The monomer–dimer gas on the martini lattice with two types of bond

The infinite martini lattice has sites A, B, C and D in each cell (r₁,r₂). With a bare letter meaning cell 0, the bonds of type 1 are the translates of A–B, A–C, A–D(0,−1), B–C and B–D(−1,0); those of type 2 are the translates of C–D. Dimers cover bonds, no two sharing a site, with activity 2z on type 1 and z on type 2, where z = 1. Bound the pressure p = lim (ln Z)/N per site.

Bounds are rounded outwards (lower ones down, upper ones up). Gaps and percentages come from the printed numbers.

By Heilmann–Lieb the matching polynomial's roots are real, with squares x ≤ 4×4 = 16, as a path continues along bonds of total weight at most 4. So p is the mean of g(x) = ½ ln(1 + x), whose derivatives alternate in sign. By Godsil, ⟨xᵏ⟩ counts closed walks of length 2k on the tree of self-avoiding paths, each outward step weighted by its activity over z.

From A or B, the paths of 1, 2, … steps weigh 6, 20, 56, 208, 656, and the closed walks of 2, 4, … steps 6, 6² + 2×4 + 2×2×3 = 56, 6³ + 2×6×20 + 2×4² + 2×2×3² + 56 = 580, then 6340 and 71820.
From C, the paths of 1, 2, … steps weigh 5, 20, 56, 200, 672, and the closed walks of 2, 4, … steps 5, 5² + 2×2×4 + 4 = 45, 5³ + 2×5×20 + 2×2×4² + 4² + 56 = 461, then 5021 and 56845.
From D, the paths of 1, 2, … steps weigh 5, 20, 72, 168, 624, and the closed walks of 2, 4, … steps 5, 5² + 2×2×4 + 4 = 45, 5³ + 2×5×20 + 2×2×4² + 4² + 72 = 477, then 5373 and 62397.
With one ring of 3 bonds per cell, of total weight 8, the mean first departs from that on the tree of all non-reversing paths at k = 3: 1073/2 − 6×8/4 = 1049/2.

For k = 0, 1, …, the moments mₖ = ⟨xᵏ⟩ begin 1, 11/2, 101/2, 1049/2, 11537/2, 131441/2, 1535009/2, 18259889/2. The means of (16 − x)xᵏ begin 21/2, 75/2, 567/2, 5247/2, 53151/2, 568047/2.

A Gauss, Radau or Lobatto rule replaces the spectrum by a few weighted nodes with the same moments up to order K, fixing none, one or both ends of x's range as nodes. The others are the roots of a polynomial that is orthogonal under the weight which vanishes at those ends. The rule integrates a Hermite interpolant of g, whose remainder has one sign, so rules with a node at 0 give lower bounds and the others upper bounds.
K = 1: Lobatto gives (21/32) g(0) + (11/32) g(16), so p ≥ 0.486.
   Gauss gives g(11/2), so p ≤ 0.936.
K = 2: Radau gives (81/202) g(0) + (121/202) g(101/11), so p ≥ 0.695.
   Radau gives (49/58) g(25/7) + (9/58) g(16) ≈ 0.642 + 0.220, so p ≤ 0.862.
K = 3: Lobatto gives (349/1008) g(0) + 0.5877 g(189/25) + (223/3376) g(16) ≈ 0 + 0.6309 + 0.0936, so p ≥ 0.724.
   Gauss, from the roots of 27x² − 329x + 446, gives 0.5653 g(1.554) + 0.4347 g(10.63) ≈ 0.2650 + 0.5333, so p ≤ 0.799.
K = 4: Radau, from the roots of 223x² − 3493x + 10806, gives (476/1801) g(0) + 0.4043 g(4.243) + 0.3314 g(11.42) ≈ 0 + 0.335 + 0.417, so p ≥ 0.752.
   Radau, from the roots of 349x² − 3759x + 4002, gives 0.5083 g(1.198) + 0.4630 g(9.573) + 0.02867 g(16) ≈ 0.200 + 0.546 + 0.041, so p ≤ 0.787.
K = 5: Lobatto, from the roots of 2001x² − 28091x + 72378, gives 0.23647 g(0) + 0.37228 g(3.400) + 0.37784 g(10.64) + 0.013412 g(16) ≈ 0 + 0.2758 + 0.4637 + 0.0190, so p ≥ 0.758.
   Gauss, from the roots of 17x³ − 329x² + 1588x − 1036, gives 0.4190 g(0.7705) + 0.3316 g(6.602) + 0.2494 g(11.98) ≈ 0.120 + 0.336 + 0.320, so p ≤ 0.776.
K = 6: Radau, from the roots of 1813x³ − 40898x² + 260379x − 392078, gives 0.1898 g(0) + 0.31560 g(2.1803) + 0.30015 g(8.0380) + 0.19444 g(12.340) ≈ 0 + 0.18257 + 0.33038 + 0.25187, so p ≥ 0.7648.
   Radau, from the roots of 5705x³ − 101314x² + 434959x − 243382, gives 0.3904 g(0.6561) + 0.3042 g(5.704) + 0.2994 g(11.40) + 0.005982 g(16) ≈ 0.0985 + 0.2894 + 0.3769 + 0.0085, so p ≤ 0.7733.

Gaps are relative to the last row's midpoint, p ≈ 0.768, and some odd K are skipped.
K | p ≥ | p ≤ | gap/p
6 | 0.7648 | 0.7733 | 1.1%
7 | 0.7659 | 0.7702 | 0.56%
8 | 0.7671 | 0.7695 | 0.31%
10 | 0.76792 | 0.76853 | 0.079%
12 | 0.76810 | 0.76829 | 0.025%
14 | 0.768156 | 0.768207 | 0.0066%
15 | 0.768164 | 0.768194 | 0.0039%
These rules and 15 exact moments took 0.1 s. The Mayer series begins 11/4 − 101/8 + 1049/12 − 11537/16 ≈ −643.5, with growing terms. At K = 8, knowing only x ≤ 32 gives p ≤ 0.7699, and having no ceiling p ≤ 0.7702, which multiply the gap by 1.2 and 1.3.

The covered share of the sites is ρ = ⟨zx/(1 + zx)⟩. Its derivatives in x alternate too, and the rules without the top node are Padé approximants. These are the first few.
ρ ≤ 11z/(2 + 11z) ≤ 0.8462
ρ ≥ 121z/(22 + 202z) ≥ 0.5401
ρ ≤ (297z + 892z²)/(54 + 658z + 892z²) ≤ 0.7413
ρ ≥ (2453z + 15900z²)/(446 + 6986z + 21612z²) ≥ 0.6319
ρ ≤ (187z + 1902z² + 2072z³)/(34 + 658z + 3176z² + 2072z³) ≤ 0.7006
K = 15 gives 0.67605 ≤ ρ ≤ 0.67630. The Bethe approximation, which ignores rings, gives p ≈ 0.7762, and that lies 1.0% of p above the upper bound.